Effective mass along ∇x from the ground state's density, in a face-centred cubic lattice with space group Fd3̄m

In the infinite continuum, H = −∇² + (∇²√ρ)/√ρ has ground state √ρ, where

ρ = 1 + 0.15 C₁ − 0.08 C₂
C₁ = sin(x + y) sin z + cos(x − y) cos z
C₂ = cos(3x + y + z) + cos(3x + y − z) + cos(3x − y + z) − cos(3x − y − z) + cyclic

For small k along ∇x the lowest band is φ|k|². Bound φ = m/m*, which is also a mean-field condensate's superfluid fraction at this density. “+ cyclic” adds the two images, under x → y → z → x, of all the terms before it in its sum.

Bounds are rounded outwards (lower ones down, upper ones up). Percentages come from the printed numbers.

For periodic u, the state √ρ exp(iκ(x + u)) has energy κ²J, where J = ⟨ρ|∇(x + u)|²⟩ is a mean over the cell. The best u is exact to order κ², so φ = min J. Subdividing the cell proves 0.1 ≤ ρ ≤ 1.9, so φ ≥ 0.1. By Cauchy–Schwarz, any conserved current also gives a lower bound. A uniform one gives φ ≥ 1/⟨1/ρ⟩ ≥ 0.92, and straight streamlines (Leggett) the mean of each line's harmonic mean, φ ≥ 0.93. At fixed x, ρ averages to 1, so no u(x) improves on φ ≤ 1.

Any u has a residual r = ∇·ρ∇(x + u), and correcting it would lower J by exactly ⟨r (−∇·ρ∇)⁻¹ r⟩. Replacing ρ there by its extremes puts the minimum between J − R/0.1 and J − R/1.9, where R = ⟨r (−∇²)⁻¹ r⟩. These 16 waves are needed, with −∇²f = tf:

wave | t | mean square
f₁ = cos(x + y) sin z − sin(x − y) cos z | 3 | 1/2
f₂ = sin(3x + y) cos z + cos(3x − y) sin z | 11 | 1/2
f₃ = sin(x + 3y) cos z − cos(x − 3y) sin z + cos(x + y) sin 3z + sin(x − y) cos 3z | 11 | 1
f₄ = cos 2x sin 2y + cos 2x sin 2z | 8 | 1/2
f₅ = sin 2x cos 2y cos 2z | 12 | 1/8
f₆ = sin 4x | 16 | 1/2
f₇ = sin 4y cos 2z + cos 2y sin 4z | 20 | 1/2
f₈ = sin 4x sin 2y sin 2z | 24 | 1/8
f₉ = cos 2x cos 4y sin 2z + cos 2x sin 2y cos 4z | 24 | 1/4
f₁₀ = sin 4x cos 4y + sin 4x cos 4z | 32 | 1/2
f₁₁ = cos 4x sin 4y cos 2z + cos 4x cos 2y sin 4z | 36 | 1/4
f₁₂ = sin 2x sin 4y sin 4z | 36 | 1/8
f₁₃ = cos 6x sin 2y + cos 6x sin 2z | 40 | 1/2
f₁₄ = cos 2x sin 6y + cos 2x sin 6z | 40 | 1/2
f₁₅ = sin 6x cos 2y cos 2z | 44 | 1/8
f₁₆ = sin 2x cos 6y cos 2z + sin 2x cos 2y cos 6z | 44 | 1/4

∇x·∇C₁ = f₁ and ∇x·∇C₂ = −6 f₂ − 2 f₃. So u = 0 has r = 0.15 f₁ + 0.48 f₂ + 0.16 f₃ and R = 0.15²×(1/2)/3 + 0.48²×(1/2)/11 + 0.16²×1/11 ≈ 0.01655, giving 0.834 ≤ φ ≤ 0.992, which gains nothing from below. Next vary u in f₁, f₂ and f₃.

−∇·(C₁∇f₁) = 2 f₄ − 3 f₅
−∇·(C₂∇f₁) = −2 f₅ − 4 f₆ + 6 f₇ − 8 f₈ + 8 f₉
−∇·(C₁∇f₂) = 4 f₄ + 5 f₅ + 6 f₆ + 8 f₈
−∇·(C₂∇f₂) = −4 f₄ + 12 f₅ − 24 f₈ + 12 f₉ + 16 f₁₀ + 18 f₁₁ + 20 f₁₃ + 22 f₁₅
−∇·(C₁∇f₃) = 4 f₄ + 10 f₅ + 7 f₇ − 8 f₉
−∇·(C₂∇f₃) = −24 f₈ + 12 f₉ + 16 f₁₀ + 18 f₁₁ − 36 f₁₂ + 20 f₁₄ + 22 f₁₆

With coefficients c₁, c₂ and c₃, J = 1 − 0.15 c₁ − 0.48 c₂ − 0.32 c₃ + 1.5 c₁² + 5.5 c₂² + 11 c₃². Near its minimum, u = 0.05 f₁ + 0.044 f₂ + 0.015 f₃ has J ≈ 0.98345 and
r = −0.004 f₂ − 0.005 f₃ − 0.06448 f₄ + 0.00124 f₅ − 0.0556 f₆ + 0.00825 f₇ − 0.19808 f₈ + 0.10664 f₉ + 0.07552 f₁₀ + 0.08496 f₁₁ − 0.0432 f₁₂ + 0.0704 f₁₃ + 0.024 f₁₄ + 0.07744 f₁₅ + 0.0264 f₁₆.
Then R ≈ 0.000920 (its largest parts being 28% from f₄, 22% from f₈ and 13% from f₉), so 0.9742 ≤ φ ≤ 0.9830. The best u has the symmetry of ∇x·∇ρ, and all such waves up to a cutoff give:

symmetrized waves in u | J ≤ | φ ≥ | φ ≤ | width/(1 − φ) | time
4 with t ≤ 11 | 0.9832 | 0.9764 | 0.9829 | 37% | 0.9 ms
9 with t ≤ 20 | 0.9831 | 0.9771 | 0.9828 | 32% | 0.7 ms
20 with t ≤ 36 | 0.9826 | 0.9809 | 0.9825 | 9.0% | 0.9 ms
46 with t ≤ 68 | 0.98232 | 0.98213 | 0.98231 | 1.0% | 1 ms
102 with t ≤ 120 | 0.982286 | 0.982263 | 0.982285 | 0.12% | 2 ms
228 with t ≤ 211 | 0.9822815 | 0.9822790 | 0.9822813 | 0.013% | 8 ms
507 with t ≤ 363 | 0.98228092 | 0.98228078 | 0.98228092 | 0.00079% | 21 ms

So 1.01803870 ≤ m*/m ≤ 1.01803886. Second order in ρ − 1 gives 1 − 0.01655, which is provably too high, by about 6.6% of 1 − φ.

Changing the modulation gives:

ρ | second order | certified φ
1 + 0.075 C₁ − 0.04 C₂ | 0.9959 | [0.9958, 0.9959]
1 − 0.08 C₂ | 0.9872 | [0.9868, 0.9869]
1 + 0.15 C₁ | 0.9963 | [0.9962, 0.9963]